Grand potential of free fermions on a three-dimensional net with coordination 4 and 6 at T = 1/2

The infinite net has sites A to E in each cell (r₁,r₂,r₃). The bonds are A–B(0,−1,0), A–C, A–D(0,−1,−1), A–E(−1,0,−1), B–C, B–C(−1,0,0), B–D, C–D(0,−1,0), C–D(1,−1,0), C–E, D–E, D–E(−1,0,0) and their translates, where a bare letter means cell 0. Spinless fermions hop with the one-particle matrix h, whose elements are −1 on every bond, at zero chemical potential. With Boltzmann's constant 1, bound W = −T ln 2 − Ω, where Ω is the grand potential per site.

Bounds are rounded outwards (lower ones down, upper ones up), and the gaps between them come from the printed numbers.

Over h's eigenvalues ε, Ω = ⟨ε⟩/2 − T⟨ln 2cosh(ε/2T)⟩. So W is the mean of g(x) = (1/2) ln cosh(√x) over the spectrum of x = h². As a sum of T ln(1 + x/ν²) over Matsubara frequencies ν, g has derivatives of alternating sign. The absolute entries of h map the site weights (3, 3, 4, 4, 3) to (14, 15, 20, 20, 15), at most 5 times as much, so x ≤ 25.

Summing the squares in a row of hᵏ gives the diagonal of h²ᵏ.
At A, h²: 4×1² = 4; h⁴: 4² + 2×2² + 12×1² = 36; h⁶: 2×10² + 2×8² + 2×4² + 4×3² + 16×2² + 12×1² = 472.
At B and E, h²: 4×1² = 4; h⁴: 4² + 4×2² + 10×1² = 42; h⁶: 12² + 2×11² + 8² + 5² + 2×4² + 5×3² + 9×2² + 16×1² = 604.
At C and D, h²: 6×1² = 6; h⁴: 6² + 7×2² + 8×1² = 72; h⁶: 2×14² + 12² + 2×11² + 10² + 3×5² + 4² + 5×3² + 12×2² + 12×1² = 1074.

For k = 0, 1, …, the moments mₖ = ⟨xᵏ⟩ begin 1, 24/5, 264/5, 3828/5, 63416/5, 1135524/5, 21399948/5, 418345168/5. The means of (25 − x)xᵏ begin 101/5, 336/5, 2772/5, 32284/5, 449876/5, 6988152/5.

A Gauss, Radau or Lobatto rule replaces the spectrum by a few weighted nodes with the same moments up to order K, fixing none, one or both ends of x's range as nodes. The others are the roots of a polynomial that is orthogonal under the weight which vanishes at those ends. The rule integrates a Hermite interpolant of g, whose remainder has one sign, so rules with a node at 0 give lower bounds and the others upper bounds.
K = 1: Lobatto gives (101/125) g(0) + (24/125) g(25), so W ≥ 0.413.
   Gauss gives g(24/5), so W ≤ 0.756.
K = 2: Radau gives (31/55) g(0) + (24/55) g(11), so W ≥ 0.572.
   Radau gives 0.9320 g(336/101) + 0.06798 g(25) ≈ 0.5389 + 0.1464, so W ≤ 0.686.
K = 3: Lobatto gives (663/1375) g(0) + 0.4863 g(33/4) + (264/8375) g(25) ≈ 0 + 0.5306 + 0.0679, so W ≥ 0.598.
   Gauss, from the roots of 62x² − 1067x + 1848, gives 0.78603 g(1.9538) + 0.21397 g(15.256) ≈ 0.300 + 0.344, so W ≤ 0.644.
K = 4: Radau, from the roots of 66x² − 1522x + 6215, gives 0.38523 g(0) + 0.49113 g(5.303) + 0.12364 g(17.76) ≈ 0 + 0.3977 + 0.2177, so W ≥ 0.615.
   Radau, from the roots of 5967x² − 83189x + 112980, gives 0.7181 g(1.525) + 0.2656 g(12.42) + 0.01630 g(25) ≈ 0.224 + 0.376 + 0.035, so W ≤ 0.635.
K = 5: Lobatto, from the roots of 4035x² − 78657x + 261224, gives 0.3412 g(0) + 0.48506 g(4.246) + 0.16448 g(15.25) + 0.0093051 g(25) ≈ 0 + 0.3355 + 0.2642 + 0.0200, so W ≥ 0.6197.
   Gauss, from the roots of 35913x³ − 1051260x² + 7221019x − 6649356, gives 0.6238 g(1.086) + 0.29930 g(8.7863) + 0.07694 g(19.40) ≈ 0.1454 + 0.3403 + 0.1428, so W ≤ 0.6285.

Gaps are relative to the last row's midpoint, W ≈ 0.625, and some odd K are skipped.
K | W ≥ | W ≤ | gap/W
6 | 0.6226 | 0.6267 | 0.66%
7 | 0.6235 | 0.6256 | 0.34%
8 | 0.62421 | 0.62513 | 0.15%
10 | 0.62454 | 0.62477 | 0.037%
12 | 0.624616 | 0.624669 | 0.0085%
14 | 0.624632 | 0.624646 | 0.0022%
These rules and 14 exact moments took 0.7 s. The high-temperature series begins 6/5 − 11/5 + 638/75 − 134759/3150 ≈ −35.27, with growing terms. At K = 8, knowing only x ≤ 50 gives W ≤ 0.62534, and having no ceiling W ≤ 0.62551, which multiply the gap by 1.2 and 1.4.

Now reverse the hopping's sign on the B–C(−1,0,0) bonds.
At A, h²: 4×1² = 4; h⁴: 4² + 2×2² + 12×1² = 36; h⁶: 2×10² + 2×8² + 4² + 2×3² + 11×2² + 14×1² = 420.
At B, h²: 4×1² = 4; h⁴: 4² + 2×2² + 10×1² = 34; h⁶: 10² + 9² + 8² + 7² + 2×3² + 6×2² + 20×1² = 356.
At C, h²: 6×1² = 6; h⁴: 6² + 4×2² + 8×1² = 60; h⁶: 2×12² + 2×10² + 9² + 7² + 3×3² + 8×2² + 17×1² = 694.
At D, h²: 6×1² = 6; h⁴: 6² + 5×2² + 8×1² = 64; h⁶: 2×12² + 11² + 2×10² + 9² + 6×3² + 8×2² + 14×1² = 790.
At E, h²: 4×1² = 4; h⁴: 4² + 3×2² + 10×1² = 38; h⁶: 11² + 10² + 9² + 8² + 4² + 3×3² + 9×2² + 19×1² = 464.
The moments become 1, 24/5, 232/5, 2724/5, 35128/5, 482364/5, …, first differing at m₂. With the same K for both models, it takes K = 5 to prove that this lowers Ω, by W ≥ 0.6342 against the old bound, W ≤ 0.6285.